Order of two Bloch levels at M in a hexagonal lattice with space group P6₃/mcm

A particle in the infinite continuum has H = −∇² + V, with

V = −0.3 C₁ + 0.5 C₂ − 0.5 C₃
C₁ = cos x + cos y + cos(x − y)
C₂ = [cos x + cos y + cos(x − y)] cos 2z
C₃ = [sin(2x − y) − sin(x − 2y) − sin(x + y)] sin z

The coordinates are the phases bᵢ·r of the cell's reciprocal basis, so ∇² = ∂x² + ∂x∂y + ∂y² + 0.25∂z², with energies in units of ħ²b₁²/2m. Reciprocal vectors G = (h, j, l) have integer entries, and |G|² = h² + hj + j² + 0.25l².

At Bloch vector k = (1/2, 0, 0), sector A is even under (x, y, z) → (x, x − y, z + π) and (x, y, −z + π), and odd under (−x, −x + y, z). Sector B is even under (−x, −x + y, z), (x, y, −z + π) and (x, x − y, z + π). Bound their lowest levels, E_A and E_B, and Δ = E_B − E_A.

Bounds are rounded outwards (lower ones down, upper ones up), and each term in a sum's upper bound is rounded up. Percentages, and bounds on Δ for this V, come from the printed numbers.

Term by term V ≥ −(0.3×3 + 0.5×3 + 0.5×3) = −3.9, and subdividing the cell proves V ≥ v = −2.41.

Sector A has symmetrized waves of kinetic energy 0.25, 1.25, 1.75, …, of which nine are needed.

function | kinetic energy t | mean square
f₁ = sin(x/2) | 0.25 | 1/2
f₂ = sin(x/2) cos 2z | 1.25 | 1/4
f₃ = sin(3x/2 − y) + sin(x/2 + y) | 1.75 | 1
f₄ = cos(3x/2 − y) sin z − cos(x/2 + y) sin z | 2 | 1/2
f₅ = sin(3x/2) | 2.25 | 1/2
f₆ = sin(3x/2 − y) cos 2z + sin(x/2 + y) cos 2z | 2.75 | 1/2
f₇ = sin(3x/2) cos 2z | 3.25 | 1/4
f₈ = cos(3x/2 − 2y) sin z − cos(x/2 − 2y) sin z | 3.5 | 1/2
f₉ = cos(5x/2 − y) sin z − cos(3x/2 + y) sin z | 5 | 1/2

C₁f₁ = −(1/2) f₁ + (1/2) f₃ + (1/2) f₅
C₂f₁ = −(1/2) f₂ + (1/2) f₆ + (1/2) f₇
C₃f₁ = (1/2) f₄ + (1/2) f₈ − (1/2) f₉
Vf₁ = 0.15 f₁ − 0.25 f₂ − 0.15 f₃ − 0.25 f₄ − 0.15 f₅ + 0.25 f₆ + 0.25 f₇ − 0.25 f₈ + 0.25 f₉

So f₁ has energy θ = 0.25 + 0.15 = 0.4, and squared couplings (after normalization) w₂ = 0.25²/2 = 0.03125, w₃ = 0.15²×2 = 0.045, w₄ = 0.25² = 0.0625, w₅ = 0.15² = 0.0225, w₆ = 0.25² = 0.0625, w₇ = 0.25²/2 = 0.03125, w₈ = 0.25² = 0.0625 and w₉ = 0.25² = 0.0625. W = V − v is nonnegative with mean 2.56 in f₁, so Cauchy–Schwarz gives W ≥ |Wf₁⟩⟨Wf₁|/⟨f₁, Wf₁⟩ (Aronszajn). This rank-one term lifts the lowest level of −∇² + v from −2.16 to at least E, for any E between that and the next level, −1.16, at which Σ w/(t + v − E) ≤ 2.56²/(E + 2.16) − 2.56. At E = −1.17 the left side is 0.03125/0.01 + 0.045/0.51 + 0.0625/0.76 + 0.0225/1.01 + 0.0625/1.51 + 0.03125/2.01 + 0.0625/2.26 + 0.0625/3.76 ≤ 3.125 + 0.089 + 0.083 + 0.023 + 0.042 + 0.016 + 0.028 + 0.017 = 3.423 and the right is at least 4.059, so E_A ≥ −1.17. V averages 0 in f₄, so f₁ + u f₄ has energy (0.4 − 0.5 u + 2 u²)/(1 + u²), and u = 0.15 gives E_A ≤ 0.37.

Sector B starts at t = 0.25, 0.75, 1, …, of which eleven are needed.

function | t | mean square
g₁ = cos(x/2) | 0.25 | 1/2
g₂ = cos(x/2 − y) | 0.75 | 1/2
g₃ = cos(x/2) cos 2z | 1.25 | 1/4
g₄ = cos(3x/2 − y) + cos(x/2 + y) | 1.75 | 1
g₅ = cos(x/2 − y) cos 2z | 1.75 | 1/4
g₆ = sin(3x/2 − y) sin z − sin(x/2 + y) sin z | 2 | 1/2
g₇ = cos(3x/2) | 2.25 | 1/2
g₈ = cos(3x/2 − y) cos 2z + cos(x/2 + y) cos 2z | 2.75 | 1/2
g₉ = cos(3x/2) cos 2z | 3.25 | 1/4
g₁₀ = sin(3x/2 − 2y) sin z + sin(x/2 − 2y) sin z | 3.5 | 1/2
g₁₁ = sin(5x/2 − y) sin z − sin(3x/2 + y) sin z | 5 | 1/2

C₁g₁ = (1/2) g₁ + g₂ + (1/2) g₄ + (1/2) g₇
C₂g₁ = (1/2) g₃ + g₅ + (1/2) g₈ + (1/2) g₉
C₃g₁ = (1/2) g₆ − (1/2) g₁₀ + (1/2) g₁₁
Vg₁ = −0.15 g₁ − 0.3 g₂ + 0.25 g₃ − 0.15 g₄ + 0.5 g₅ − 0.25 g₆ − 0.15 g₇ + 0.25 g₈ + 0.25 g₉ + 0.25 g₁₀ − 0.25 g₁₁

Here θ = 0.25 − 0.15 = 0.1, and w₂ = 0.3² = 0.09, w₃ = 0.25²/2 = 0.03125, w₄ = 0.15²×2 = 0.045, w₅ = 0.5²/2 = 0.125, w₆ = 0.25² = 0.0625, w₇ = 0.15² = 0.0225, w₈ = 0.25² = 0.0625, w₉ = 0.25²/2 = 0.03125, w₁₀ = 0.25² = 0.0625 and w₁₁ = 0.25² = 0.0625. Now W has mean 2.26, and E = −1.68 lies between −2.16 and −1.66. The sum is 0.09/0.02 + 0.03125/0.52 + 0.17/1.02 + 0.0625/1.27 + 0.0225/1.52 + 0.0625/2.02 + 0.03125/2.52 + 0.0625/2.77 + 0.0625/4.27 ≤ 4.500 + 0.061 + 0.167 + 0.050 + 0.015 + 0.031 + 0.013 + 0.023 + 0.015 = 4.875, against 2.26²/0.48 − 2.26 ≥ 8.38, so E_B ≥ −1.68. V averages 0 in g₂, so g₁ + u g₂ has energy (0.1 − 0.6 u + 0.75 u²)/(1 + u²), and u = 0.39 gives E_B ≤ −0.01.

So far −2.05 ≤ Δ ≤ 1.16, which leaves the order open. Now let P project on a sector's n functions of least kinetic energy, listed above or not. Ritz's upper bound ignores the rest. Schur's lower bound keeps the couplings to them, but lowers V to −2.41 among them. Aronszajn's lowers W = V + 2.41 ≥ 0 to WP(PWP)⁻¹PW, and also bounds the second level, which Temple's inequality needs.

sector | n | Ritz (upper) | Schur | Aronszajn | Temple | (upper − best lower)/splitting | time
A | 1 | 0.40 | −1.19 | −1.17 | no bound | 248% | 5 ms
A | 3 | 0.35 | −0.57 | −0.49 | no bound | 133% | 5 ms
A | 8 | 0.26 | 0.10 | 0.12 | −0.05 | 22% | 5 ms
A | 19 | 0.2087 | 0.2030 | 0.2033 | 0.1700 | 0.85% | 7 ms
A | 44 | 0.20495 | 0.20468 | 0.20468 | 0.20172 | 0.043% | 10 ms
A | 98 | 0.2047369 | 0.2047332 | 0.2047332 | 0.2046566 | 0.00058% | 27 ms
B | 1 | 0.10 | −1.73 | −1.68 | no bound | 281% | 5 ms
B | 3 | −0.02 | −1.31 | −1.20 | no bound | 186% | 5 ms
B | 7 | −0.27 | −0.68 | −0.59 | −6.21 | 50% | 5 ms
B | 16 | −0.396 | −0.450 | −0.444 | −0.609 | 7.6% | 6 ms
B | 36 | −0.4269 | −0.4299 | −0.4297 | −0.4506 | 0.44% | 9 ms
B | 80 | −0.429146 | −0.429198 | −0.429196 | −0.429914 | 0.0079% | 21 ms
B | 178 | −0.42919016 | −0.42919026 | −0.42919026 | −0.42919267 | 1.6×10⁻⁵% | 71 ms

Hence −0.63392716 ≤ Δ ≤ −0.63392336, and B is lower. Among all the levels at this k (uncertified), E_A is band 3 and E_B is band 1.

First-order perturbation theory gives Δ = −0.3. Second order gives 0.4 − 0.03125/1 − 0.045/1.5 − 0.0625/1.75 − 0.0225/2 − 0.0625/2.5 − 0.03125/3 − 0.0625/3.25 − 0.0625/4.75 ≈ 0.224 for A, which is provably too high, by about 3.0% of |Δ|. For B it gives 0.1 − 0.09/0.5 − 0.03125/1 − 0.17/1.5 − 0.0625/1.75 − 0.0225/2 − 0.0625/2.5 − 0.03125/3 − 0.0625/3.25 − 0.0625/4.75 ≈ −0.339, which is provably too high, by about 14% of |Δ|.

With λV in place of V, the two unrounded second-order sums predict Δ ≈ −0.3 λ − 0.2633 λ².

λ | predicted | certified Δ
−1 | 0.0367 | [0.140, 0.141]
0.25 | −0.0915 | [−0.0941, −0.0940]
0.5 | −0.216 | [−0.235, −0.234]
1 | −0.563 | [−0.634, −0.633]
2 | −1.65 | [−1.34, −1.33]
4 | −5.41 | [−2.11, −2.10]